Eleven spin-polarized electrons in a three-dimensional parabolic dot

N = 11 spin-polarized electrons have H = Σ½(pᵢ² + rᵢ²) + ΣV(rᵢⱼ) on ℝ³, in oscillator units, with V = 10/r for each of 55 pair distances r. This is Hooke's atom with ω = 1/100 in atomic units. E is the ground-state energy.

Bounds are rounded outwards (lower ones down, upper ones up), and the constants in the tangent bound in the safe direction. Gaps come from the printed numbers.

Filling shells gives 1 × 1.5 + 3 × 2.5 + 6 × 3.5 + 1 × 4.5 = 34.5 for V = 0, of which 33 is internal. Keeping fractions x of the internal kinetic energy and y of the trap leaves 33√(xy).

Tangent: convexity in r² gives 1/r ≥ 3/(2 × 4.9) − r²/(2 × 4.9³). Over 55 pairs that uses 11 × 10/4.9³ ≤ 0.93499 of the trap, so E ≥ 1.5 + 33√0.06501 + 825/4.9, at least 178.28.

Pairs: give them 0.9 of the kinetic energy and 0.99 of the trap, as 1.8p²/11 + 0.99r²/22 + 10/r each. Its levels are certified to be at least 3.2845 in odd states. So E ≥ 1.5 + 33√(0.1 × 0.01) + 55 × 3.2845 ≥ 183.19. Giving them everything, as Hall and Post do, yields 183.31, which is better.

Onsager: centre a countercharge 11 on the centre of mass, ρ = 0, filling a ball of radius 4.9. Its potential is at least 16.5(1 − ρ²/72.03)/4.9, and its self-energy is 72.6/4.9. Spreading each electron in a ball of radius 4.9/∛11 costs at most 0.9∛11/4.9. As field energy is positive, ΣV + 0.93498 × ½Σρᵢ² ≥ 10 × (22.224 − 4.493) up to rounding, so E ≥ 1.5 + 33√0.06502 + 177.310, at least 187.22.

From above, average the C(10, 1) determinants of least quanta at internal frequency Ω. By relative quanta q, with 1/r in units of √(Ω/2π):
q | pairs | ⟨1/r⟩ | product
1 | 549/16 | 4/3 | 45.750
3 | 155/8 | 1 | 19.375
5 | 21/16 | 5/6 | 1.094
The sum is 66.219, so the energy is 1.5 + 16.5(Ω + 1/Ω) + 264.176√Ω, and Ω = 0.24 gives E ≤ 203.63.

Relative to the shift 203.63 − 34.5, the gaps are 15% for the tangent, 12% for pairs and 9.7% for Onsager, so 187.22 ≤ E ≤ 203.63.

For other N:
N | free | tangent point | tangent bound | radius | Onsager | Ω | upper
5 | 12.5 | 3.85 | 44.33 | 3.85 | 43.82 | 0.33 | 49.59
10 | 30 | 4.75 | 150.97 | 4.75 | 157.52 | 0.25 | 171.78
12 | 39 | 5.05 | 207.33 | 5.05 | 218.96 | 0.23 | 237.50
22 | 86 | 6.15 | 584.58 | 6.1 | 639.46 | 0.19 | 678.16